A particle in a wavy disc with the harmonics 1 and 3

A hard wall follows (ρ cos t, ρ sin t), with ρ = 1 + 0.3 cos t + 0.05 cos 3t. Bound the lowest eigenvalue λ of the continuum −∇² inside.

Bounds, including those on the sums u and v, are rounded outwards (lower ones down, upper ones up). Percentages come from the printed bounds.

The area is 1.04625π, so Faber–Krahn gives λ ≥ 5.527. In polar coordinates, these two sums solve −∇²ψ = k²ψ exactly, for k = 2.32 and 2.41:

u = J₀(2.32r) + 0.71 J₁(2.32r) cos θ + 0.05 J₂(2.32r) cos 2θ + 0.31 J₃(2.32r) cos 3θ
v = J₀(2.41r) + 0.83 J₁(2.41r) cos θ + 0.03 J₂(2.41r) cos 2θ + 0.31 J₃(2.41r) cos 3θ

Along the part of the wall that symmetry doesn't repeat, with each term rounded to three decimals and left out if that gives zero:

t | r | u on the wall | v on the wall
0° | 1.350 | −0.301 + 0.205 + 0.024 + 0.103 = 0.031 | −0.334 + 0.199 + 0.014 + 0.109 = −0.012
15° | 1.325 | −0.284 + 0.213 + 0.021 + 0.071 = 0.021 | −0.318 + 0.212 + 0.013 + 0.075 = −0.018
30° | 1.260 | −0.233 + 0.226 + 0.012 = 0.005 | −0.272 + 0.234 + 0.007 = −0.031
45° | 1.177 | −0.156 + 0.217 − 0.057 = 0.004 | −0.200 + 0.233 − 0.061 = −0.028
60° | 1.100 | −0.074 + 0.172 − 0.011 − 0.070 = 0.017 | −0.120 + 0.189 − 0.007 − 0.076 = −0.014
75° | 1.042 | −0.007 + 0.095 − 0.019 − 0.044 = 0.025 | −0.054 + 0.106 − 0.012 − 0.048 = −0.008
90° | 1.000 | 0.045 − 0.021 = 0.024 | −0.003 − 0.013 = −0.016
105° | 0.958 | 0.098 − 0.102 − 0.017 + 0.036 = 0.015 | 0.051 − 0.116 − 0.011 + 0.040 = −0.036
120° | 0.900 | 0.173 − 0.202 − 0.009 + 0.044 = 0.006 | 0.128 − 0.232 − 0.006 + 0.049 = −0.061
135° | 0.823 | 0.276 − 0.292 + 0.025 = 0.009 | 0.233 − 0.339 + 0.028 = −0.078
150° | 0.740 | 0.388 − 0.356 + 0.007 = 0.039 | 0.349 − 0.418 + 0.005 = −0.064
165° | 0.675 | 0.475 − 0.388 + 0.011 − 0.015 = 0.083 | 0.440 − 0.459 + 0.007 − 0.017 = −0.029
180° | 0.650 | 0.507 − 0.397 + 0.012 − 0.019 = 0.103 | 0.474 − 0.470 + 0.007 − 0.021 = −0.010

A fine grid with a bound on the second derivative proves u ≥ 0.0024 and v ≤ −0.0076 on the whole wall. As v(0) = 1, a nodal domain of v lies inside, so λ ≤ 2.41² = 5.8081. If u were negative somewhere inside, that nodal domain would have the level 2.32², and so by Faber–Krahn an area of at least 1.074π. The area 1.04625π is too small. So u is positive, and by Barta λ ≥ 2.32² = 5.3824, which falls short of the first bound. Linear programs for the coefficients, which must leave a margin for the gaps in the grid, give:

highest order | lower | upper | gap/upper | time
0 | 3.17 | none found | – | 0.2 s
1 | 4.93 | 6.28 | 21% | 0.3 s
2 | 5.03 | 6.15 | 18% | 0.4 s
4 | 5.50 | 5.64 | 2.5% | 0.5 s
7 | 5.547 | 5.601 | 0.96% | 0.8 s
11 | 5.566 | 5.582 | 0.29% | 1.2 s
17 | 5.5702 | 5.5782 | 0.14% | 1.7 s

The best lower bound, 5.5702, beats Faber–Krahn by 0.78%.